Casimir bounds for spins 1 and 2 on a truncated tetrahedron

Sites 1, 2, 7, 8 have spin s = 2; sites 3, 4, 5, 6, 9, 10, 11, 12 have spin s = 1. H = Σ J Sᵢ·Sⱼ over 18 bonds:
J = 4 on 1–11, 1–12, 2–3, 2–4, 5–7, 6–7, 8–9, 8–10
J = 2 on 1–2, 3–4, 5–6, 7–8, 9–10, 11–12
J = 1 on 3–9, 4–5, 6–12, 10–11
Bound E₀, the lowest of its 4,100,625 energies, by splitting H into solvable pieces.

Bounds are rounded outwards (lower ones down, upper ones up). Gaps, the slack and its shares come from the printed numbers.

If H is a sum of pieces, E₀ is at least the sum of their lowest eigenvalues. S(A) sums the spins on the sites A, so S(A)² = Σ s(s+1) + 2Σ Sᵢ·Sⱼ. Two such spins of sizes a and b, coupled to c (written a ⊗ b → c), have S(A)·S(B) = [c(c+1) − a(a+1) − b(b+1)]/2. Images are under the 8 symmetries generated by (3 4)(5 9)(6 10)(7 8)(11 12) and (1 8 2 7)(3 5 12 10)(4 6 11 9).

Minimizing each bond, E₀ ≥ −2×2×2×(2 + 1) − 8×4×1×(2 + 1) − 4×2×1×(1 + 1) − 4×1×(1 + 1) = −144. That would need S₁·S(2,11,12) = −6 − 2×3 = −12, below its minimum −10.

A star is a site with some of its neighbours. A linear program shares the couplings among stars:
  S₁·S(2,11,12) ≥ −2×(4 + 1) = −10; likewise S₂·S(1,3,4), S₇·S(5,6,8) and S₈·S(7,9,10)
  0.5 S₃·S(2,4,9) ≥ −0.5×1×(4 + 1) = −2.5 [8 images]
  2 S₁·S(11,12) ≥ −2×2×(2 + 1) = −12; likewise S₂·S(3,4), S₇·S(5,6) and S₈·S(9,10)
  0.5 S₃·S(2,4) ≥ −0.5×1×(3 + 1) = −2 [8 images]
Pairs in several pieces get their full J: 2×1 = 2 on 1–2; 2 + 1 + 2×0.5 = 4 on 1–11; 4×0.5 = 2 on 3–4; 2×0.5 = 1 on 3–9 (and pairs equivalent by symmetry). So E₀ ≥ −4×10 − 8×2.5 − 4×12 − 8×2 = −124. No weights do better: ⟨Sᵢ·Sⱼ⟩ = −4 on 1–2, 7–8; −3 on 1–11, 1–12, 2–3, 2–4, 5–7, 6–7, 8–9, 8–10; −1 on 3–4, 3–9, 4–5, 5–6, 6–12, 9–10, 10–11, 11–12 obeys all such inequalities at this energy. But it makes S(1,11,12)² = 10 + 2×(−2×3 − 1) = −4, below its minimum 0.

Adding triangles:
  S₁·S(2,11,12) ≥ −2×(4 + 1) = −10; likewise S₂·S(1,3,4), S₇·S(5,6,8) and S₈·S(7,9,10)
  0.5 S₁·S(11,12) ≥ −0.5×2×(2 + 1) = −3; likewise S₂·S(3,4), S₇·S(5,6) and S₈·S(9,10)
  S(1,11,12)² ≥ 0; likewise S(2,3,4)², S(5,6,7)² and S(8,9,10)²
  0.5 S₃·S(2,9) ≥ −0.5×1×(3 + 1) = −2 [8 images]
Pairs in several pieces get their full J: 2×1 = 2 on 1–2; 2 + 1 + 2×0.5 = 4 on 1–11; 2×0.5 = 1 on 3–9 (and pairs equivalent by symmetry). Subtract the squares' s(s+1) terms, 4×6 + 8×2 = 40. So E₀ ≥ −4×10 − 4×3 − 8×2 − 40 = −108.

S(A)², S(B)² and S(A)·S(B) commute, so mixed pieces are solvable too, bonded or not:
  −(4/15) S(1,11,12)·S(2,3,4) + (11/20) S(1,11,12)² + (11/20) S(2,3,4)² is least at 0 ⊗ 0 → 0: −(4/15)×0 + (11/20)×0 + (11/20)×0 = 0 [2 images]
  −(1/30) S(1,11,12)·S(3,9,10) + (1/20) S(1,11,12)² is least at 1 ⊗ 3 → 4: −(1/30)×3 + (1/20)×2 = 0 [8 images]
  (1/6) S₃·S(2,9,10,11,12) + (1/60) S(2,9,10,11,12)² is least at 1 ⊗ 5 → 4: (1/6)×(−6) + (1/60)×30 = −1/2 [8 images]
  −(1/6) S(3,11)·S(8,9,10) + (1/6) S(8,9,10)² is least at 2 ⊗ 1 → 3: −(1/6)×2 + (1/6)×2 = 0 [4 images]
  (17/15) S₁·S(2,11,12) + (7/60) S(2,11,12)² is least at 2 ⊗ 4 → 2: (17/15)×(−10) + (7/60)×20 = −9 [4 images]
  (17/30) S₁·S(11,12) ≥ −(17/30)×2×(2 + 1) = −17/5; likewise S₂·S(3,4), S₇·S(5,6) and S₈·S(9,10)
  (1/2) S₃·S(2,9) + (1/12) S(2,9)² is least at 1 ⊗ 3 → 2: (1/2)×(−4) + (1/12)×12 = −1 [8 images]
Pairs in several pieces get their full J: 2×17/15 − 4/15 = 2 on 1–2; 7/30 + 2×1/30 − 1/30 − 4/15 = 0 on 1–3; 1/30 − 1/30 = 0 on 1–5; 1/6 + 1/30 − 1/30 − 1/6 = 0 on 1–6; 17/15 + 11/10 + 17/30 + 1/2 + 1/3 + 1/6 + 2×1/10 = 4 on 1–11; 11/10 + 1/3 + 7/30 + 2×1/10 + 4×1/30 = 2 on 3–4; 1/6 + 2×1/30 − 2×1/30 − 1/6 = 0 on 3–5; 2×1/30 − 2×1/30 = 0 on 3–6; 2×1/2 + 2×1/6 + 2×1/30 − 2×1/30 − 2×1/6 = 1 on 3–9; 2×1/6 − 2×1/30 − 4/15 = 0 on 3–11, 3–12 (and pairs equivalent by symmetry). Subtract the squares' s(s+1) terms, (68/15)×6 + (26/3)×2 = 668/15. So E₀ ≥ −8×1/2 − 4×9 − 4×17/5 − 8×1 − 668/15 = −1592/15.

Any state's mean energy bounds E₀ from above. A collinear state with 2, 5, 6, 8, 11, 12 down frustrates 3–4, 3–9, 5–6, 6–12, 9–10, 11–12 and gives −10×8 − 2×1 + 2×1 + 4×2 = −72. In a coupled state Sᵢ acts as gᵢS(A) (projection theorem), with g = 1 at first. Joining A to B adds the energy K times the product S(A)·S(B), where K = Σ J gᵢgⱼ over the bonds between them:
  Align S(1,4) to 3: g = 1/3 for s = 1 and 2/3 for s = 2.
  Align S(2,11) to 3: g = 1/3 for s = 1 and 2/3 for s = 2.
  Align S(6,8) to 3: g = 1/3 for s = 1 and 2/3 for s = 2.
  Align S(7,10) to 3: g = 1/3 for s = 1 and 2/3 for s = 2.
  S(2,11) with S₃, 3 ⊗ 1 → 2: product (6 − 12 − 2)/2 = −4, K = 4×(2/3) = 8/3, energy −32/3; g scales by (12 − 4)/6 = 4/3 and −1/3.
  S(6,8) with S₉, 3 ⊗ 1 → 2: product (6 − 12 − 2)/2 = −4, K = 4×(2/3) = 8/3, energy −32/3; g scales by (12 − 4)/6 = 4/3 and −1/3.
  S₅ with S(7,10), 1 ⊗ 3 → 2: product (6 − 2 − 12)/2 = −4, K = 4×(2/3) = 8/3, energy −32/3; g scales by (2 − 4)/6 = −1/3 and 4/3.
  S(5,7,10) with S(6,8,9), 2 ⊗ 2 → 0: product (0 − 6 − 6)/2 = −6, K = 2×2×(−1/3)×(4/9) + 2×4×(4/9)×(8/9) + 2×(8/9)×(8/9) = 112/27, energy −224/9.
  S(2,3,11) with S₁₂, 2 ⊗ 1 → 3: product (12 − 6 − 2)/2 = 2, K = 2×(4/9) = 8/9, energy 16/9; g scales by (6 + 2)/12 = 2/3 and 1/3.
  S(1,4) with S(2,3,11,12), 3 ⊗ 3 → 0: product (0 − 12 − 12)/2 = −12, K = 2×(16/27)×(2/3) + 4×(8/27)×(2/3) + 4×(1/3)×(2/3) + 4×(1/3)×(16/27) + 2×(−2/9)×(1/3) = 28/9, energy −112/3.
So E₀ ≤ −3×32/3 − 224/9 + 16/9 − 112/3 = −832/9, with S = 0.

method | certified E₀ | relative gap to −97.617
18 bonds | ≥ −144.000 | 48%
+ 48 stars | ≥ −124.000 | 27%
+ 4 triangles | ≥ −108.000 | 11%
38 pieces as above | ≥ −106.134 | 8.7%
SDP, ⟨O†O⟩ ≥ 0 for O linear in the spins (12 moments, <0.1 s) | ≥ −121.228 | 24%
SDP, O quadratic (321 moments, 0.4 s) | ≥ −98.272 | 0.67%
collinear | ≤ −72.000 | 26%
coupled | ≤ −92.444 | 5.3%
matrix-product state (80 multiplets kept, S = 0, 1 s) | ≤ −97.617 | 0

Uncertified ⟨Sᵢ·Sⱼ⟩, averaged over images, in the matrix-product state (coupled state in brackets): −3.70 (−4.74) on 1–2, −2.81 (−2.52) on 1–11, 0.98 (0.89) on 3–4, −0.22 (0.00) on 3–9. The last split's slack, −97.617 + 106.134 = 8.517, divides among its pieces by how far their means in that state (from unrounded correlations) exceed their minima:
piece | mean | minimum | share with images
(17/15) S₁·S(2,11,12) + (7/60) S(2,11,12)² | −8.38 | −9 | 29%
−(4/15) S(1,11,12)·S(2,3,4) + 0.55 S(1,11,12)² + 0.55 S(2,3,4)² | 0.99 | 0 | 23%
0.5 S₃·S(2,9) + (1/12) S(2,9)² | −0.813 | −1 | 18%
(17/30) S₁·S(11,12) | −3.18 | −3.4 | 10%
(1/6) S₃·S(2,9,10,11,12) + (1/60) S(2,9,10,11,12)² | −0.397 | −0.5 | 10%
−(1/6) S(3,11)·S(8,9,10) + (1/6) S(8,9,10)² | 0.13 | 0 | 6%
−(1/30) S(1,11,12)·S(3,9,10) + 0.05 S(1,11,12)² | 0.042 | 0 | 4%